The first gap of a non-separable three-dimensional optical lattice, without searching the zone

An atom in the infinite continuum has H = −(∂x² + ∂y² + ∂z²) + V, of period 2π in each coordinate, with

V = −1.5 C₁ − 1.5 C₂ − 1.5 C₃ + 0.8 C₄ + 0.8 C₅ − C₆
C₁ = cos x
C₂ = cos y
C₃ = cos z
C₄ = cos y cos z
C₅ = cos x cos y cos z
C₆ = cos y cos 2z

All quantities are dimensionless, and Eₙ(k) is the nth Bloch level. Bound Δ = min E₂(k) − max E₁(k).

Bounds are rounded outwards (lower ones down, upper ones up). Percentages and bounds on Δ come from the printed numbers.

First compare with separable potentials. For factors in [−1, 1], a product falls short of 1 by at most the sum of their shortfalls, and is at most the mean of their squares. Both bounds are exact at the origin:

−1 + cos y + cos z ≤ C₄ ≤ 1/2 + (1/4) cos 2y + (1/4) cos 2z
−2 + cos x + cos y + cos z ≤ C₅ ≤ 1/2 + (1/6) cos 2x + (1/6) cos 2y + (1/6) cos 2z
−1 + cos y + cos 2z ≤ C₆ ≤ 1/2 + (1/4) cos 2y + (1/4) cos 4z
V ≥ V₋ = −2.9 − 0.7 cos x + 0.1 cos y − 0.25 cos 2y + 0.1 cos z − 0.25 cos 4z
V ≤ V₊ = 1.8 − 1.5 cos x + (2/15) cos 2x − 2.5 cos y + (1/3) cos 2y − 1.5 cos z − (2/3) cos 2z

Their bands are sums of one-dimensional bands, whose edges are periodic or antiperiodic levels. Leaving out the constants:

axis | V₋: band 1 starts above | V₋: band 2 starts above | V₊: band 1 ends below
x | −0.208 | 0.527 | −0.662
y | −0.014 | 0.294 | −1.333
z | −0.007 | 0.296 | −0.922

So E₁ ≤ 1.8 − 0.662 − 1.333 − 0.922 = −1.117 and, exciting along z, E₂ ≥ −2.9 − 0.208 − 0.014 + 0.296 = −2.826. These bounds overlap, so they don't decide whether there is a gap.

Next put walls at x, y, z = ±π. Every Bloch state is allowed by free (Neumann) walls, and every state within hard (Dirichlet) walls obeys any Bloch condition. So at all k, E₂ is at least the second free level N₂, and E₁ at most the first hard level D₁. The box's states separate by parity. Term by term V ≥ −(1.5×1 + 1.5×1 + 1.5×1 + 0.8×1 + 0.8×1 + 1×1) = −7.1, and subdividing the cell proves V ≥ v = −4.11.

The factor cosⁿ(x/2) vanishes on the walls, and has ⟨−∂x²⟩ = n²/(8n − 4) and ⟨cos hx⟩ = n!²/[(n − h)!(n + h)!]. The product with n = 2, 2 and 3 has kinetic energy 1/3 + 1/3 + 9/20, and ⟨C₁⟩ = 2/3, ⟨C₂⟩ = 2/3, ⟨C₃⟩ = 3/4, ⟨C₄⟩ = 1/2, ⟨C₅⟩ = 1/3 and ⟨C₆⟩ = 1/5. So D₁ ≤ −1.541.

N₂ is the least of the second all-even free level and the other parities' lowest ones.

In large bases of sines and cosines, Ritz's method and a Schur complement, with V ≥ −4.11 on the omitted functions, give:

walls | first function | its energy | lowest level | second level
free | 1 | 0 | [−1.733, −1.732] | [−0.708, −0.707]
free | sin(z/2) | 1 | [−0.98918, −0.98917] | –
free | sin(y/2) | 1 | [−0.875, −0.874] | –
free | sin(x/2) | 1 | [−0.639, −0.638] | –
free | sin(y/2) sin(z/2) | 2.2 | [0.437, 0.438] | –
free | sin(x/2) sin(z/2) | 2 | [0.543, 0.544] | –
free | sin(x/2) sin(y/2) | 2 | [0.518, 0.519] | –
free | sin(x/2) sin(y/2) sin(z/2) | 3.1 | [1.817, 1.818] | –
hard | cos(x/2) cos(y/2) cos(z/2) | −1.2 | [−1.61516, −1.61515] | –

So N₂ ≥ −0.98918, from the sin(z/2) level, D₁ ≤ −1.61515, and Δ ≥ 0.62597. Conversely, E₂ ≤ −0.98917 at k = (0, 0, 1/2) and E₁ ≥ −1.61516 at (1/2, 1/2, 1/2), so Δ ≤ 0.62599. Reflected in the walls, a box's states are Bloch states, and here the walls lose nothing within the precision. Smaller bases, with at least one function for each level, fall short of that upper bound on Δ as follows.

kinetic energy up to | free functions | N₂ ≥ | D₁ ≤ | Δ ≥ | relative shortfall | time
1 | 11 | −3.59 | −1.19 | −2.40 | 483% | 28 ms
2.5 | 35 | −1.85 | −1.19 | −0.66 | 205% | 82 ms
5 | 78 | −1.19 | −1.58 | 0.39 | 38% | 33 ms
10 | 184 | −0.9926 | −1.6138 | 0.6212 | 0.77% | 68 ms
20 | 471 | −0.98919 | −1.61511 | 0.62592 | 0.011% | 0.1 s

Moving one pair of walls to 0 and 2π gives N₂ ≥ −1.711 and D₁ ≤ −0.599 for x; N₂ ≥ −1.693 and D₁ ≤ −0.852 for y; N₂ ≥ −1.686 and D₁ ≤ −0.973 for z. Each of these fails to separate the bands.